Moment hierarchy for the spin-1/2 XY model on a four-coordinated tetragonal net, J = (0.2, 1, 1)

Spins 1/2 with Pauli matrices X, Y, Z sit on an infinite four-coordinated tetragonal net. Its 3D cell has eight sites (A1 to A8), and A7(−1,−1,−1) is A7 shifted by (−1,−1,−1) cells. Each cell's 16 bonds form three symmetry classes:
class 1, J₁ = 0.2: A1–A6, A1–A7(−1,−1,−1), A2–A3, A2–A8(0,−1,−1), A3–A5(1,0,1), A4–A6(−1,0,−1), A4–A7(−1,0,0), A5–A8 (making chains)
class 2, J₂ = 1: A1–A2, A3–A6(0,1,0), A4–A5(−1,−1,0), A7–A8 (making dimers)
class 3, J₃ = 1: A1–A4, A2–A5, A3–A8(1,0,0), A6–A7 (making dimers)
H = Σ J (XᵢXⱼ + YᵢYⱼ) counts each bond once. Bound the ground-state energy per site, e.

Bounds and proved ranges are rounded outwards (lower ends down, upper ends up). Gaps and percentages come from the printed numbers.

Let t₁, t₂, t₃ be the means of ⟨XX + YY⟩ over each class. Then e = 0.2 t₁ + 0.5 t₂ + 0.5 t₃. Averaged over spin rotations about z, a bond has ⟨XX⟩ = ⟨YY⟩ = t/2. Squares give a first bound. Products are symmetrized, so that anticommuting strings cancel, and a string outside H is bounded by ±1.
Call A1 site 0 and A6, A7(−1,−1,−1), A2, A4 sites 1 to 4, with T₁ = X₀X₁+X₀X₂+Y₀Y₁+Y₀Y₂, T₂ = X₀X₃+Y₀Y₃ and T₃ = X₀X₄+Y₀Y₄. For V = 4 + 0.2 T₁ + T₂ + T₃,
  0 ≤ V² = 16 + 1.6 T₁ + 8T₂ + 8T₃ + 0.04 T₁² + 0.4 T₁T₂ + 0.4 T₁T₃ + T₂² + 2T₂T₃ + T₃².
On average T₁ = 2t₁, T₂ = t₂, T₃ = t₃, T₁² ≤ 12, T₁T₂ ≤ 4, T₁T₃ ≤ 4, T₂² ≤ 4, T₂T₃ ≤ 2 and T₃² ≤ 4, so 3.2 t₁ + 8t₂ + 8t₃ ≥ −31.68.
Multiplying by 0.0625 gives e ≥ −1.9800.

Any state bounds e from above. These repeat a unit along the given cell vectors, perhaps with commuting or disjoint gates on top, so that interval arithmetic can evaluate them on the infinite lattice.
optimized unit | repeated by | e ≤
16 unentangled spins | (1,1,2) (1,0,0) (0,1,0) | −1.2 + 10⁻⁶
16 spins with 32 commuting gates exp(−iθSᶻSᶻ), one a bond, in local axes | (1,1,2) (1,0,0) (0,1,0) | −1.3656
one 16-site cluster | (1,1,2) (1,0,0) (0,1,0) | −1.3371
one 16-site cluster joined by four 4-site gates | (1,1,2) (1,0,0) (0,1,0) | −1.3856

The matrix ⟨P†Q⟩ over any list of operators is positive semidefinite in every state. A ground state averaged over symmetries keeps its energy, so entries can be equated under translations and 8 point operations, and many vanish or coincide by spin symmetries and time reversal. Optimizing over the remaining entries, or moments, is a semidefinite program, whose dual certificate is verified in interval arithmetic. The list is centred on A1, with 1 included, and reach is the sum of an operator's sites' distances from the centre, in bonds. For example, with A1, A6, A2, A4 as sites 0 to 3, the matrix's real part includes
P \ Q | X₀ | X₁ | X₂ | iZ₀Y₂ | iZ₀Y₃
X₀ | 1 | (1/2)t₁ | (1/2)t₂ | (1/2)t₂ | (1/2)t₃
X₁ | (1/2)t₁ | 1 | ⟨X₁X₂⟩ | 0 | 0
X₂ | (1/2)t₂ | ⟨X₁X₂⟩ | 1 | −⟨Z₀Z₂⟩ | 0
iZ₀Y₂ | (1/2)t₂ | 0 | −⟨Z₀Z₂⟩ | 1 | ⟨Y₂Y₃⟩
iZ₀Y₃ | (1/2)t₃ | 0 | 0 | ⟨Y₂Y₃⟩ | 1

rung | operators added (how many) | moments | e ≥ | relative gap to −1.3856 | uncertified t₁, t₂, t₃ | seconds
1 | X, Y, Z to reach 1 (15); H's own bond strings to reach 1 (8) | 18 | −1.6971 | 22% | −1.41, −1.41, −1.41 | <0.1
2 | X, Y, Z to reach 2 (51); H's own bond strings to reach 3 (32) | 284 | −1.6971 | 22% | −1.41, −1.41, −1.41 | <0.1
3 | other Pauli strings on bonds to reach 1 (28) | 320 | −1.5150 | 9.3% | −0.81, −1.35, −1.35 | 0.1
4 | products of spins two steps apart to reach 2 (162) | 1341 | −1.4748 | 6.4% | −0.77, −1.32, −1.32 | 1
5 | three-spin products to reach 2 (162) | 1341 | −1.4680 | 5.9% | −0.75, −1.32, −1.32 | 2
6 | other Pauli strings on bonds to reach 3 (112); three-spin products to reach 3 (486) | 2943 | −1.4469 | 4.4% | −0.78, −1.29, −1.29 | 11
Three-spin products live on connected triples.

Starting from rung 5's −1.4680, each group of operators is either dropped or extended by one shell, and the extensions' gains were used to choose rung 6:
operators | e ≥ if dropped | next reach (how many) | moments | e ≥ if extended
X, Y, Z | −1.4680 | not run | – | –
H's own bond strings | −1.4694 | not run | – | –
other Pauli strings on bonds | −1.4705 | 3 (112) | 2943 | −1.4532
products of spins two steps apart | −1.5042 | not run | – | –
three-spin products | −1.4748 | 3 (486) | 2943 | −1.4469
Dropping products of spins two steps apart costs most, 0.0362 or 44% of that rung's gap. Of the extensions that were run, that of three-spin products gains most, 0.0211 or 26% of that rung's gap. Adding other Pauli strings on bonds gained 0.1821 at first, but only 0.0025 of that is lost by dropping them now.

Rung 6 raises the −1.9800 worked out above to −1.4469, with a separate certificate that isn't printed. So −1.4469 ≤ e ≤ −1.3856, which is 0.1856 to 0.2469 below the unentangled state's −1.2. Quantum Monte Carlo on 1728 sites at temperature 1/10 gives an uncertified −1.3918 ± 0.0006, 90% of the way from the lower bound to the upper. Minimizing and maximizing a mean under rung 5 and e ≤ −1.3856 bounds it too.
symmetry-averaged mean | rung 6, uncertified | best trial state | proved range
t₁ | −0.777 | −0.751 | −1.098 to −0.117
t₂ | −1.291 | −1.233 | −1.716 to −0.813
t₃ | −1.291 | −1.238 | −1.715 to −0.813
XX on A1–A7 (2 steps) | 0.381 | not run | −0.058 to 0.557
XX on A1–A8(0,−1,−1) (2 steps) | 0.381 | not run | −0.057 to 0.557
XX on A1–A3(−1,−1,−1) (3 steps) | −0.376 | not run | −0.679 to 0.225
XX on A1–A4(1,0,0) (3 steps) | −0.451 | not run | not run
XX on A1–A5(0,−1,0) (4 steps) | 0.511 | not run | not run

At other values of J₁, rung 5 and a state with commuting gates, its repeating unit and angles chosen afresh for each row, give these bounds, beside the rung's uncertified means:
J₁ | e ≥ | e ≤ | relative gap | t₁ | t₂ | t₃ | XX on A1–A7
−0.4 | −1.6375 | −1.5453 | 6.0% | 0.93 | −1.27 | −1.27 | −0.43
−0.2 | −1.4680 | −1.3656 | 7.5% | 0.75 | −1.32 | −1.32 | −0.36
0 | −1.3625 | −1.2071 | 13% | 0.00 | −1.36 | −1.36 | 0.00
0.4 | −1.6375 | −1.5453 | 6.0% | −0.93 | −1.27 | −1.27 | 0.43
0.6 | −1.8331 | −1.7400 | 5.4% | −1.02 | −1.22 | −1.22 | 0.46
1 | −2.2665 | −2.1581 | 5.0% | −1.13 | −1.13 | −1.13 | 0.47